A sum of squares for the cluster model in a field on an infinite decorated chain of three sites per cell

Each site has a spin ½ with Pauli matrices X, Y, Z, and a string is a product of these. H is the sum of h over all shifts of the site numbers by multiples of 3. Enclose the ground-state energy per cell, e₀, for
  (a) h = −2Z₁X₄Z₅Z₆Z₇Z₈ − Z₁Z₄X₅ − 2Z₃Z₄X₆Z₉ − 3Y₁ − 3Y₂ − 3Y₃
  (b) h = −2Z₁X₄Z₅Z₆Z₇Z₈ − 2Z₁Z₄X₅ − 4Z₃Z₄X₆Z₉ − Y₁ − Y₂ − 2Y₃

Bounds are rounded outwards (lower ones down, upper ones up). Unless stated otherwise, percentages come from the rounded numbers as printed.

(a) Giving each term its own lowest eigenvalue, e₀ ≥ −14. The aim is to write the energy as a constant plus squares A†A, whose means cannot be negative. H is unchanged by shifts. Average the ground state over them, and write ≃ between operators that then have equal means. In A†A, two strings with real coefficients leave a cross term only if they commute, and a relative factor i reverses that. Take
  A₁ = 2 − Z₃Z₄X₆Z₉ − Y₄ − Y₆ − iX₃Z₄X₆Z₉
    A₁†A₁ = 8 − 4Z₃Z₄X₆Z₉ − 4Y₄ − 4Y₆ − 2Y₃ + 2Y₄Y₆ − 2X₃X₄X₆Z₉ + 2X₃Z₄Z₆Z₉ ≃ 8 − 4Z₃Z₄X₆Z₉ − 4Y₁ − 6Y₃ + 2Y₁Y₃ − 2X₃X₄X₆Z₉ + 2X₃Z₄Z₆Z₉
  A₂ = 3Z₁X₄Z₅Z₆Z₇Z₈ − Z₄Z₇X₈ + 3iZ₁X₄X₅Z₆Z₇Z₈
    A₂†A₂ = 19 − 6Z₁Y₄Z₅Z₆Y₈ − 18Y₅ ≃ 19 − 6Z₁Y₄Z₅Z₆Y₈ − 18Y₂
  A₃ = 6 − 2Z₁X₄Z₅Z₆Z₇Z₈ − Z₄Z₇X₈ − 2Y₄ − 2Y₆ − 2Y₈ + iX₃Z₄X₆Z₉
    A₃†A₃ = 54 − 24Z₁X₄Z₅Z₆Z₇Z₈ − 12Z₄Z₇X₈ − 24Y₄ − 24Y₆ − 24Y₈ + 4Z₁Y₄Z₅Z₆Y₈ + 4Z₄Y₆Z₇X₈ + 8Y₄Y₆ + 8Y₄Y₈ + 4X₃X₄X₆Z₉ + 8Y₆Y₈ − 4X₃Z₄Z₆Z₉ ≃ 54 − 24Z₁X₄Z₅Z₆Z₇Z₈ − 12Z₁Z₄X₅ − 24Y₁ − 24Y₃ − 24Y₂ + 4Z₁Y₄Z₅Z₆Y₈ + 4Z₁Y₃Z₄X₅ + 8Y₁Y₃ + 8Y₁Y₅ + 4X₃X₄X₆Z₉ + 8Y₃Y₅ − 4X₃Z₄Z₆Z₉
  A₄ = 3Y₄ − 3Y₈ − iZ₃X₄X₆Z₉
    A₄†A₄ = 19 − 18Y₄Y₈ − 6Z₃Z₄X₆Z₉ ≃ 19 − 18Y₁Y₅ − 6Z₃Z₄X₆Z₉
  A₅ = Z₁Z₄X₅ + 3Y₁ − 6Y₃ + 2Y₅ + 3iX₃Z₄X₆Z₉
    A₅†A₅ = 59 − 12Z₁Y₃Z₄X₅ − 36Y₁Y₃ + 12Y₁Y₅ − 24Y₃Y₅ − 36Z₃Z₄X₆Z₉
Let W = 6A₁†A₁ + 2A₂†A₂ + 3A₃†A₃ + 2A₄†A₄ + A₅†A₅, and compare it with the energy term by term:
operator | coefficient in W | in 36h
Z₁X₄Z₅Z₆Z₇Z₈ | 3·(−24) = −72 | −72
Z₁Z₄X₅ | 3·(−12) = −36 | −36
Z₃Z₄X₆Z₉ | 6·(−4) + 2·(−6) − 36 = −72 | −72
Y₁ | 6·(−4) + 3·(−24) = −96 | −108
Y₂ | 2·(−18) + 3·(−24) = −108 | −108
Y₃ | 6·(−6) + 3·(−24) = −108 | −108
Y₁Y₃ | 6·2 + 3·8 − 36 = 0 | 0
X₃X₄X₆Z₉ | 6·(−2) + 3·4 = 0 | 0
X₃Z₄Z₆Z₉ | 6·2 + 3·(−4) = 0 | 0
Z₁Y₄Z₅Z₆Y₈ | 2·(−6) + 3·4 = 0 | 0
Z₁Y₃Z₄X₅ | 3·4 − 12 = 0 | 0
Y₁Y₅ | 3·8 + 2·(−18) + 12 = 0 | 0
Y₃Y₅ | 3·8 − 24 = 0 | 0
1 | 6·8 + 2·19 + 3·54 + 2·19 + 59 = 345 | 0
So 36h ≃ W − 345 − 12Y₁. As ⟨W⟩ ≥ 0 and no string's mean exceeds 1 in size, e₀ ≥ (−345 − 12)/36 = −119/12 ≥ −9.9167.

For an upper bound, start from the state with Y₁ = Y₂ = Y₃ = 1, repeated every three sites. With c = cos θ and s = sin θ, U = exp(iθG/2) has U†PU = cP + i·sPG if P anticommutes with G. Apply U, with all its repeats, for
  G = Z₃X₄X₆Z₉, c₁ = 40/41, s₁ = −9/41
Only products of the fixed strings have nonzero means in the starting state, so ⟨Z₁X₄Z₅Z₆Z₇Z₈⟩ = ⟨Z₁Z₄X₅⟩ = 0, ⟨Z₃Z₄X₆Z₉⟩ = −s₁ = 9/41, ⟨Y₁⟩ = c₁ = 40/41, ⟨Y₂⟩ = 1, ⟨Y₃⟩ = c₁³ = 64000/68921. This gives ⟨h⟩ = −2·(9/41) − 3·(40/41) − 3 − 3·(64000/68921) ≤ −9.1516.

Hence −9.9167 ≤ e₀ ≤ −9.1516, a gap of 8.4% of the trial energy's depth below the spectrum's mean (at 0). A ring of 12 sites gives −9.343 (uncertified). Of the unrounded lower bound's slack in that ring, in shares rounded to add up, the squares in turn hold 9%, 12%, 40%, 5%, 31%, and the leftover terms 3%.

(b) Term by term, e₀ ≥ −12. Average as before. Take
  A₁ = 9 − 6Z₁X₄Z₅Z₆Z₇Z₈ − 3Y₅ − 2Y₈ − 2Z₁X₅Z₇X₈
    A₁² = 134 − 108Z₁X₄Z₅Z₆Z₇Z₈ − 54Y₅ − 36Y₈ − 36Z₁X₅Z₇X₈ − 24X₄Y₅Z₆Y₈ + 12Y₅Y₈ ≃ 134 − 108Z₁X₄Z₅Z₆Z₇Z₈ − 90Y₂ − 36Z₁X₅Z₇X₈ − 24X₁Y₂Z₃Y₅ + 12Y₂Y₅
  A₂ = 3Y₆ − Y₉ − 3iZ₁X₄Z₅X₆Z₇Z₈
    A₂†A₂ = 19 − 6Y₆Y₉ − 18Z₁X₄Z₅Z₆Z₇Z₈ ≃ 19 − 6Y₃Y₆ − 18Z₁X₄Z₅Z₆Z₇Z₈
  A₃ = 3Y₅ − Y₈ + 3iZ₁Z₄Z₅
    A₃†A₃ = 19 − 6Y₅Y₈ − 18Z₁Z₄X₅ ≃ 19 − 6Y₂Y₅ − 18Z₁Z₄X₅
  A₄ = 9 − 8Z₃Z₄X₆Z₉ − 2Y₃ − 3Y₆ − iZ₁X₄X₅ − iX₄Z₇X₈
    A₄†A₄ = 160 − 144Z₃Z₄X₆Z₉ − 36Y₃ − 54Y₆ − 16Z₁Z₃Y₄X₅X₆Z₉ − 16Z₃Y₄X₆Z₇X₈Z₉ + 12Y₃Y₆ + 2Z₁X₅Z₇X₈ ≃ 160 − 144Z₃Z₄X₆Z₉ − 90Y₃ − 16Z₁Z₃Y₄X₅X₆Z₉ − 16Z₃Y₄X₆Z₇X₈Z₉ + 12Y₃Y₆ + 2Z₁X₅Z₇X₈
  A₅ = 9 − 4Z₁Z₄X₅ − 4Z₄Z₇X₈ − 5Y₄ + 4iZ₃X₄X₆Z₉
    A₅†A₅ = 154 − 72Z₁Z₄X₅ − 72Z₄Z₇X₈ − 90Y₄ + 32Z₁X₅Z₇X₈ + 32Z₁Z₃Y₄X₅X₆Z₉ + 32Z₃Y₄X₆Z₇X₈Z₉ − 40Z₃Z₄X₆Z₉ ≃ 154 − 144Z₁Z₄X₅ − 90Y₁ + 32Z₁X₅Z₇X₈ + 32Z₁Z₃Y₄X₅X₆Z₉ + 32Z₃Y₄X₆Z₇X₈Z₉ − 40Z₃Z₄X₆Z₉
Let W = A₁² + 4A₂†A₂ + 2A₃†A₃ + 2A₄†A₄ + A₅†A₅:
operator | in W | in 90h
Z₁X₄Z₅Z₆Z₇Z₈ | −108 + 4·(−18) = −180 | −180
Z₁Z₄X₅ | 2·(−18) − 144 = −180 | −180
Z₃Z₄X₆Z₉ | 2·(−144) − 40 = −328 | −360
Y₁ | −90 | −90
Y₂ | −90 | −90
Y₃ | 2·(−90) = −180 | −180
Z₁X₅Z₇X₈ | −36 + 2·2 + 32 = 0 | 0
X₁Y₂Z₃Y₅ | −24 | 0
Y₂Y₅ | 12 + 2·(−6) = 0 | 0
Y₃Y₆ | 4·(−6) + 2·12 = 0 | 0
Z₁Z₃Y₄X₅X₆Z₉ | 2·(−16) + 32 = 0 | 0
Z₃Y₄X₆Z₇X₈Z₉ | 2·(−16) + 32 = 0 | 0
1 | 134 + 4·19 + 2·19 + 2·160 + 154 = 722 | 0
So 90h ≃ W − 722 − 32Z₃Z₄X₆Z₉ + 24X₁Y₂Z₃Y₅. Thus e₀ ≥ (−722 − 32 − 24)/90 = −389/45 ≥ −8.6445.

For an upper bound, start from the uniform mixture with Z₁Z₄X₅ = Z₁X₄Z₅Z₆Z₇Z₈ = Z₃Z₄X₆Z₉ = 1, repeated every three sites. Apply U, with all its repeats, in turn for
  G = Z₁X₄Z₅X₆Z₇Z₈, c₁ = 40/41, s₁ = 9/41
  G = Z₁Z₄Z₅, c₂ = 40/41, s₂ = −9/41
Then ⟨Z₁X₄Z₅Z₆Z₇Z₈⟩ = c₁c₂² = 64000/68921, ⟨Z₁Z₄X₅⟩ = c₂ = 40/41, ⟨Z₃Z₄X₆Z₉⟩ = c₁³ = 64000/68921, ⟨Y₁⟩ = 0, ⟨Y₂⟩ = −s₂ = 9/41, ⟨Y₃⟩ = s₁ = 9/41. This gives ⟨h⟩ = −2·(64000/68921) − 2·(40/41) − 4·(64000/68921) − 9/41 − 2·(9/41) ≤ −8.1813.

Hence −8.6445 ≤ e₀ ≤ −8.1813, a gap of 5.7% of the trial energy's depth below the spectrum's mean (at 0). A ring of 12 sites gives −8.267. The squares hold 15%, 19%, 7%, 46%, 8%, and the leftover terms 5%.